Bazley's bounds for two particles in a one-dimensional trap, with Lorentzian repulsion

Two particles in ℝ have H = ½(p₁² + p₂² + r₁² + r₂²) + V in oscillator units, with V = 0.3/(0.25 + r²) at distance r. E is the lowest level with even relative parity (as for bosons) and an unexcited centre of mass.

Bounds are rounded outwards (lower ones down, upper ones up). Gaps and other percentages come from the printed numbers.

Write the state as f(r) times the free exp(−r²/4). On f, H = 1 + K + V, and means ⟨…⟩ have the weight exp(−r²/2). Here Krᵏ = k rᵏ − k(k − 1) rᵏ⁻², so Kr² = −2 + 2r² and Kr⁴ = −12r² + 4r⁴. ⟨Krᵏ⟩ = 0 gives ⟨r²⟩ = 1, ⟨r⁴⟩ = 3, ⟨r⁶⟩ = 15, ⟨r⁸⟩ = 105 and ⟨r¹⁰⟩ = 945.

K has eigenfunctions f₀ = 1, f₁ = 1 − r² and f₂ = 1 − 2r² + (1/3)r⁴, at 0, 2 and 4, and ⟨f₁²⟩ = ⟨1 − 2r² + r⁴⟩ = 1 − 2 + 3 = 2 and ⟨f₂²⟩ = ⟨1 − 4r² + (14/3)r⁴ − (4/3)r⁶ + (1/9)r⁸⟩ = 1 − 4 + 14 − 20 + 35/3 = 8/3. If P projects on the first n, Schwarz's inequality gives Bazley's V ≥ P(PV⁻¹P)⁻¹P. K plus this smaller operator is an n × n matrix with all other levels untouched, so its levels are lower bounds. V⁻¹ = (0.25 + r²)/0.3 needs
⟨f₀|0.25 + r²|f₀⟩ = ⟨1/4 + r²⟩ = 1/4 + 1 = 5/4
⟨f₀|0.25 + r²|f₁⟩ = ⟨1/4 + (3/4)r² − r⁴⟩ = 1/4 + 3/4 − 3 = −2
⟨f₁|0.25 + r²|f₁⟩ = ⟨1/4 + (1/2)r² − (7/4)r⁴ + r⁶⟩ = 1/4 + 1/2 − 21/4 + 15 = 21/2
⟨f₀|0.25 + r²|f₂⟩ = ⟨1/4 + (1/2)r² − (23/12)r⁴ + (1/3)r⁶⟩ = 1/4 + 1/2 − 23/4 + 5 = 0
⟨f₁|0.25 + r²|f₂⟩ = ⟨1/4 + (1/4)r² − (29/12)r⁴ + (9/4)r⁶ − (1/3)r⁸⟩ = 1/4 + 1/4 − 29/4 + 135/4 − 35 = −8
⟨f₂|0.25 + r²|f₂⟩ = ⟨1/4 − (17/6)r⁴ + (13/3)r⁶ − (47/36)r⁸ + (1/9)r¹⁰⟩ = 1/4 − 17/2 + 65 − 1645/12 + 105 = 74/3.
Normalized, V⁻¹ ≈ [[4.167, −4.714, 0], [−4.714, 17.50, −11.55], [0, −11.55, 30.83]], which is inverted before rounding.
n = 1 gives the level 0.3/(5/4) ≈ 0.240 < 2, so E − 1 ≥ 0.240.
For n = 2, inverting and adding K gives [[0.345, 0.093], [0.093, 2.082]], with lowest eigenvalue 1.2135 − √(0.8685² + 0.093²) ≈ 0.340 < 4, so E − 1 ≥ 0.340.
For n = 3, inverting and adding K gives [[0.4032, 0.1443, 0.0540], [0.1443, 2.1275, 0.0478], [0.0540, 0.0478, 4.0503]], with lowest eigenvalue 0.391 < 6, so E − 1 ≥ 0.390.

Rayleigh–Ritz in the same functions gives upper bounds. Here are the bounds on E − 1, with gaps relative to V's shift of this level, about 0.480.
n | lower | upper | gap
1 | 0.240 | 0.526 | 60%
2 | 0.340 | 0.490 | 31%
4 | 0.419 | 0.482 | 13%
8 | 0.461 | 0.480 | 4.0%
16 | 0.4761 | 0.4796 | 0.73%
32 | 0.47920 | 0.47953 | 0.069%
The last step divides the gap by 0.73/0.069 ≈ 11, and 97% of the rest is the lower bound's, measured from the middle of the final enclosure. Inner projections and Rayleigh–Ritz on 24 powers of r, odd ones included (0.27 s), give 0.4795216669 ≤ E − 1 ≤ 0.4795216698. Altogether 1.4795216669 ≤ E ≤ 1.4795216698.